A particle in a polyiamond of 34 triangles

·· ·· ▲A ▼B ▲C ▼D ▲E ▼F ··
▼G ▲H ▼I ▲J ▼K ▲L ▼M ▲N ··
▲O ▼P ▲Q ▼R ▲S ▼T ▲U ▼V ▲W
·· ▲X ▼Y ▲Z ▼a ▲b ▼c ▲d ··
·· ·· ▲e ▼f ▲g ▼h ·· ·· ··

These equilateral triangles of side 1 are joined along their common edges. Bound the lowest eigenvalue λ₁ of the continuum −∇² with hard walls. How much must be known about the higher levels?

Bounds are rounded outwards (lower ones down, upper ones up), and the tabulated levels μ are rounded down and Ritz values up. Gaps come from the printed bounds.

The area is 17√3/2, so Faber–Krahn gives λ₁ ≥ 1.234. Along the three lattice directions, chord lengths ℓ are at most (5, 5, 4) in S and T; (5, 4, 4) in L, Q, R, U, Z and a; (4, 4, 4) in J, K, Y, b and c. Each chord costs at least π²/ℓ², |∇ψ|² is 2/3 of the three squared derivatives' sum, and no triangle, listed or not, has a smaller Σ1/ℓ² than the first, so λ₁ ≥ (2π²/3)(1/25 + 1/25 + 1/16) ≥ 0.9376.

Crouzeix–Raviart functions are linear on each triangle and match only at edge midpoints. Their lowest level μ obeys μu = 16u − 4s, where s sums u over the other edges of an edge's two triangles. By Collatz–Wielandt, the largest s/u for any positive u on the 41 inner edges bounds μ from below:

edge | u | s | s/u ≤
AB | 19 | 37 + 31 = 68 | 3.579
AI | 37 | 19 + 48 + 70 = 137 | 3.703
BC | 31 | 19 + 32 + 61 = 112 | 3.613
CD | 32 | 31 + 61 + 25 = 117 | 3.657
CK | 61 | 31 + 32 + 82 + 80 = 225 | 3.689
DE | 25 | 32 + 18 + 40 = 90 | 3.600
EF | 18 | 25 + 40 = 65 | 3.612
EM | 40 | 25 + 18 + 66 + 37 = 146 | 3.650
GH | 25 | 48 + 44 = 92 | 3.680
HI | 48 | 37 + 25 + 44 + 70 = 176 | 3.667
HP | 44 | 25 + 48 + 29 + 60 = 162 | 3.682
IJ | 70 | 37 + 48 + 82 + 91 = 258 | 3.686
JK | 82 | 61 + 70 + 91 + 80 = 302 | 3.683
JR | 91 | 70 + 82 + 85 + 98 = 335 | 3.682
KL | 80 | 61 + 82 + 66 + 87 = 296 | 3.700
LM | 66 | 40 + 80 + 87 + 37 = 244 | 3.697
LT | 87 | 80 + 66 + 96 + 80 = 322 | 3.702
MN | 37 | 40 + 66 + 31 = 137 | 3.703
NV | 31 | 37 + 53 + 23 = 113 | 3.646
OP | 29 | 44 + 60 = 104 | 3.587
PQ | 60 | 44 + 29 + 85 + 64 = 222 | 3.700
QR | 85 | 91 + 60 + 64 + 98 = 313 | 3.683
QY | 64 | 60 + 85 + 33 + 58 = 236 | 3.688
RS | 98 | 91 + 85 + 96 + 90 = 362 | 3.694
ST | 96 | 87 + 98 + 90 + 80 = 355 | 3.698
Sa | 90 | 98 + 96 + 71 + 68 = 333 | 3.700
TU | 80 | 87 + 96 + 53 + 59 = 295 | 3.688
UV | 53 | 31 + 80 + 59 + 23 = 193 | 3.642
Uc | 59 | 80 + 53 + 53 + 31 = 217 | 3.678
VW | 23 | 31 + 53 = 84 | 3.653
XY | 33 | 64 + 58 = 122 | 3.697
YZ | 58 | 64 + 33 + 71 + 46 = 214 | 3.690
Za | 71 | 90 + 58 + 46 + 68 = 262 | 3.691
Zf | 46 | 58 + 71 + 19 + 22 = 170 | 3.696
ab | 68 | 90 + 71 + 53 + 37 = 251 | 3.692
bc | 53 | 59 + 68 + 37 + 31 = 195 | 3.680
bh | 37 | 68 + 53 + 16 = 137 | 3.703
cd | 31 | 59 + 53 = 112 | 3.613
ef | 19 | 46 + 22 = 68 | 3.579
fg | 22 | 46 + 19 + 16 = 81 | 3.682
gh | 16 | 37 + 22 = 59 | 3.688

So μ ≥ 16 − 4×137/37 = 44/37, from AI, MN and bh. Liu's bound 1/λ₁ ≤ 1/μ + (0.1893h)² allows for what such functions miss on triangles of side h. With h = 1 it gives λ₁ ≥ 1.140. From above, take a continuous piecewise linear ψ with these values on the lattice with h = 1/2, where dots lie on the wall:

             ·   ·   ·   ·   ·   ·   ·
           ·   4   6   6   5   2   ·
 ·   ·   ·   7  11  12  11   7   ·
   ·   2   7  13  16  16  13   7   ·
     ·   6  12  17  19  17  12   5   ·
   ·   3   8  15  18  18  14   8   2   ·
 ·   ·   ·   9  14  16  14   9   ·   ·   ·
       ·   3   8  12  12   8   3   ·
     ·   ·   ·   6   8   6   ·   ·   ·
           ·   2   3   3   ·
         ·   ·   ·   ·   ·

With Σψ² = 5453 and Σψψ′ = 14808 over neighbouring pairs, λ₁ ≤ 32(16359 − 14808)/(16359 + 14808) ≤ 1.593. On finer meshes, the same two methods give:

h | edges | μ | lower | upper | gap/upper | time
1/2 | 184 | 1.3905 | 1.373 | 1.583 | 13% | 9 ms
1/4 | 776 | 1.441 | 1.436 | 1.513 | 5.1% | 20 ms
1/8 | 3184 | 1.4607 | 1.459 | 1.489 | 2.0% | 40 ms
1/16 | 12896 | 1.4685 | 1.468 | 1.480 | 0.81% | 0.5 s (also bounding λ₂ to λ₅)

The finest mesh also proves λ₂ ≥ ρ = 3.46. For a normalized trial state u of energy Λ < ρ and a field σ with div σ = −Λu, let η² = ∫|σ − ∇u|². Lehmann–Goerisch gives 1/λ₁ ≤ 1/Λ + ρη²/(Λ²(ρ − Λ)).

degree | triangles | η² | lower | upper Λ | gap/upper | time
2 | 136 | 0.0212 | 1.452 | 1.489 | 2.5% | 10 ms
4 | 136 | 0.00535 | 1.4680 | 1.4773 | 0.63% | 20 ms
2 | 268, graded | 0.0029 | 1.4714 | 1.47652 | 0.35% | 10 ms
4 | 400, graded | 2.5×10⁻⁵ | 1.473944 | 1.4739883 | 0.0030% | 40 ms

Keep degree 4 without grading, whose lowest Ritz values are 1.4773, 3.483, 3.889 and 6.042. With n states, ρ must bound level n + 1 and exceed the n-th of these.

n | source of ρ | ρ | λ₁ ≥ | gap/1.4773
1 | two equal discs (Krahn–Szegő) | 2.46 | 1.464 | 0.90%
1 | h = 1/2 | 3.21 | 1.4674 | 0.67%
1 | h = 1/4 | 3.39 | 1.4678 | 0.64%
1 | h = 1/16 | 3.46 | 1.4680 | 0.63%
2 | h = 1/16 | 3.86 | 1.4686 | 0.59%
4 | h = 1/16 | 6.88 | 1.4704 | 0.47%